Keeping one direction of a positive remainder for a quadratic-plus-quartic potential in four dimensions

(a) A particle in four dimensions has H = −∇² + V with V = r⁴/2 − r²/2 (ħ²/2m = 1). E₀ is its lowest energy. Compare V with a solvable potential, then improve that bound by the Cauchy–Schwarz inequality.
(b) As in (a), with V = 2r⁴ − r²/2.
(c) As in (a), with V = 4r⁴ − r²/2.

Bounds are rounded outwards (lower ones down, upper ones up). Percentages come from the rounded numbers as printed.

(a) The ground state has no node, so work among radial states. Here ∇²ψ = ψ″ + 3ψ′/r, with weight r³.

With the harmonic potential V₀ = 9r²/4, H₀ has levels eₙ = (3/2)(4n + 4). It has φ = e^(−3r²/4) at energy e₀ = 6 and a gap Δ = 6 above it. The remainder P = V − V₀ + 121/32 is nonnegative,
  V − V₀ + 121/32 = r⁴/2 − 11r²/4 + 121/32 = (1/2)(r² − 11/4)² ≥ 0
and dropping it gives E₀ ≥ 6 − 121/32 = 71/32.

Keep instead P ≥ |Pφ⟩⟨Pφ|/⟨P⟩ and H₀ ≥ e₀ + Δ(1 − |φ⟩⟨φ|). Their sum exceeds e₀ by at least the lower eigenvalue δ of a 2 × 2 matrix on the span of φ and Pφ, with trace Δ + ⟨P²⟩/⟨P⟩ and determinant Δ⟨P⟩. Averaging over the normalized φ², ⟨rⁿ⁺²⟩/⟨rⁿ⟩ = (n + 4)/3, so ⟨r²⟩ = 4/3, ⟨r⁴⟩ = 8/3, ⟨r⁶⟩ = 64/9 and ⟨r⁸⟩ = 640/27. Then
  ⟨P⟩ = ⟨r⁴/2 − 11r²/4 + 121/32⟩ = 4/3 − 11/3 + 121/32 = 139/96
  ⟨P²⟩ = ⟨r⁸/4 − 11r⁶/4 + 363r⁴/32 − 1331r²/64 + 14641/1024⟩ = 160/27 − 176/9 + 121/4 − 1331/48 + 14641/1024 = 88171/27648
  trace = 6 + (88171/27648)/(139/96) = 328363/40032 and determinant = 139/16
so E₀ ≥ 71/32 + δ = 71/32 + 328363/80064 − √((328363/80064)² − 139/16) > 3.468. From above, φ itself gives E₀ ≤ 71/32 + 139/96 = 11/3 < 3.667.

Take ψ = (1 + r²)φ with φ = e^(−r²), so that ψ′/φ = −2r³. Averaging over the normalized φ², ⟨rⁿ⁺²⟩/⟨rⁿ⟩ = (n + 4)/4, so ⟨r²⟩ = 1, ⟨r⁴⟩ = 3/2, ⟨r⁶⟩ = 3 and ⟨r⁸⟩ = 15/2. Then
  norm = ⟨r⁴ + 2r² + 1⟩ = 3/2 + 2 + 1 = 9/2
  kinetic = ⟨4r⁶⟩ = 12
  potential = ⟨r⁸/2 + r⁶/2 − r⁴/2 − r²/2⟩ = 15/4 + 3/2 − 3/4 − 1/2 = 4
and E₀ ≤ (12 + 4)/(9/2) = 32/9 < 3.556.

So 3.468 ≤ E₀ ≤ 3.556, a gap of 2.4% of the zero-point energy (3.66). Numerically (uncertified) E₀ ≈ 3.5383. On the same scale the lower bounds 2.218 and 3.468 miss it by 36% and 1.9%, and the upper bounds 3.667 and 3.556 by 3.5% and 0.48%. The projection recovers 95% of what dropping P lost.

(b) With the harmonic potential V₀ = 25r²/4, H₀ has levels eₙ = (5/2)(4n + 4). It has φ = e^(−5r²/4) at energy e₀ = 10 and a gap Δ = 10 above it. The remainder P = V − V₀ + 23/4 is nonnegative,
  V − V₀ + 23/4 = 2r⁴ − 27r²/4 + 23/4 = 2(r² − 27/16)² + 7/128 ≥ 0
and dropping it gives E₀ ≥ 10 − 23/4 = 17/4.

Averaging over the normalized φ², ⟨rⁿ⁺²⟩/⟨rⁿ⟩ = (n + 4)/5, so ⟨r²⟩ = 4/5, ⟨r⁴⟩ = 24/25, ⟨r⁶⟩ = 192/125 and ⟨r⁸⟩ = 384/125. Then
  ⟨P⟩ = ⟨2r⁴ − 27r²/4 + 23/4⟩ = 48/25 − 27/5 + 23/4 = 227/100
  ⟨P²⟩ = ⟨4r⁸ − 27r⁶ + 1097r⁴/16 − 621r²/8 + 529/16⟩ = 1536/125 − 5184/125 + 3291/50 − 621/10 + 529/16 = 15197/2000
  trace = 10 + (15197/2000)/(227/100) = 60597/4540 and determinant = 227/10
so E₀ ≥ 17/4 + δ = 17/4 + 60597/9080 − √((60597/9080)² − 227/10) > 6.250. From above, φ itself gives E₀ ≤ 17/4 + 227/100 = 163/25 = 6.52.

Take ψ = (1 + r²)φ with φ = e^(−3r²/2), so that ψ′/φ = −3r³ − r. Averaging over the normalized φ², ⟨rⁿ⁺²⟩/⟨rⁿ⟩ = (n + 4)/6, so ⟨r²⟩ = 2/3, ⟨r⁴⟩ = 2/3, ⟨r⁶⟩ = 8/9 and ⟨r⁸⟩ = 40/27. Then
  norm = ⟨r⁴ + 2r² + 1⟩ = 2/3 + 4/3 + 1 = 3
  kinetic = ⟨9r⁶ + 6r⁴ + r²⟩ = 8 + 4 + 2/3 = 38/3
  potential = ⟨2r⁸ + 7r⁶/2 + r⁴ − r²/2⟩ = 80/27 + 28/9 + 2/3 − 1/3 = 173/27
and E₀ ≤ (38/3 + 173/27)/3 = 515/81 < 6.359.

So 6.250 ≤ E₀ ≤ 6.359, a gap of 1.7% of the zero-point energy (6.37). Numerically (uncertified) E₀ ≈ 6.3412. On the same scale the lower bounds 4.250 and 6.250 miss it by 33% and 1.4%, and the upper bounds 6.520 and 6.359 by 2.8% and 0.28%. The projection recovers 96% of what dropping P lost.

(c) With the harmonic potential V₀ = 100r²/9, H₀ has levels eₙ = (10/3)(4n + 4). It has φ = e^(−5r²/3) at energy e₀ = 40/3 and a gap Δ = 40/3 above it. The remainder P = V − V₀ + 17/2 is nonnegative,
  V − V₀ + 17/2 = 4r⁴ − 209r²/18 + 17/2 = 4(r² − 209/144)² + 383/5184 ≥ 0
and dropping it gives E₀ ≥ 40/3 − 17/2 = 29/6.

Averaging over the normalized φ², ⟨rⁿ⁺²⟩/⟨rⁿ⟩ = 3(n + 4)/20, so ⟨r²⟩ = 3/5, ⟨r⁴⟩ = 27/50, ⟨r⁶⟩ = 81/125 and ⟨r⁸⟩ = 243/250. Then
  ⟨P⟩ = ⟨4r⁴ − 209r²/18 + 17/2⟩ = 54/25 − 209/30 + 17/2 = 277/75
  ⟨P²⟩ = ⟨16r⁸ − 836r⁶/9 + 65713r⁴/324 − 3553r²/18 + 289/4⟩ = 1944/125 − 7524/125 + 65713/600 − 3553/30 + 289/4 = 11219/600
  trace = 40/3 + (11219/600)/(277/75) = 122297/6648 and determinant = 2216/45
so E₀ ≥ 29/6 + δ = 29/6 + 122297/13296 − √((122297/13296)² − 2216/45) > 8.084. From above, φ itself gives E₀ ≤ 29/6 + 277/75 = 1279/150 < 8.527.

Take ψ = (1 + r²)φ with φ = e^(−2r²), so that ψ′/φ = −4r³ − 2r. Averaging over the normalized φ², ⟨rⁿ⁺²⟩/⟨rⁿ⟩ = (n + 4)/8, so ⟨r²⟩ = 1/2, ⟨r⁴⟩ = 3/8, ⟨r⁶⟩ = 3/8 and ⟨r⁸⟩ = 15/32. Then
  norm = ⟨r⁴ + 2r² + 1⟩ = 3/8 + 1 + 1 = 19/8
  kinetic = ⟨16r⁶ + 16r⁴ + 4r²⟩ = 6 + 6 + 2 = 14
  potential = ⟨4r⁸ + 15r⁶/2 + 3r⁴ − r²/2⟩ = 15/8 + 45/16 + 9/8 − 1/4 = 89/16
and E₀ ≤ (14 + 89/16)/(19/8) = 313/38 < 8.237.

So 8.084 ≤ E₀ ≤ 8.237, a gap of 1.9% of the zero-point energy (8.22). Numerically (uncertified) E₀ ≈ 8.2040. On the same scale the lower bounds 4.833 and 8.084 miss it by 41% and 1.5%, and the upper bounds 8.527 and 8.237 by 3.9% and 0.40%. The projection recovers 96% of what dropping P lost.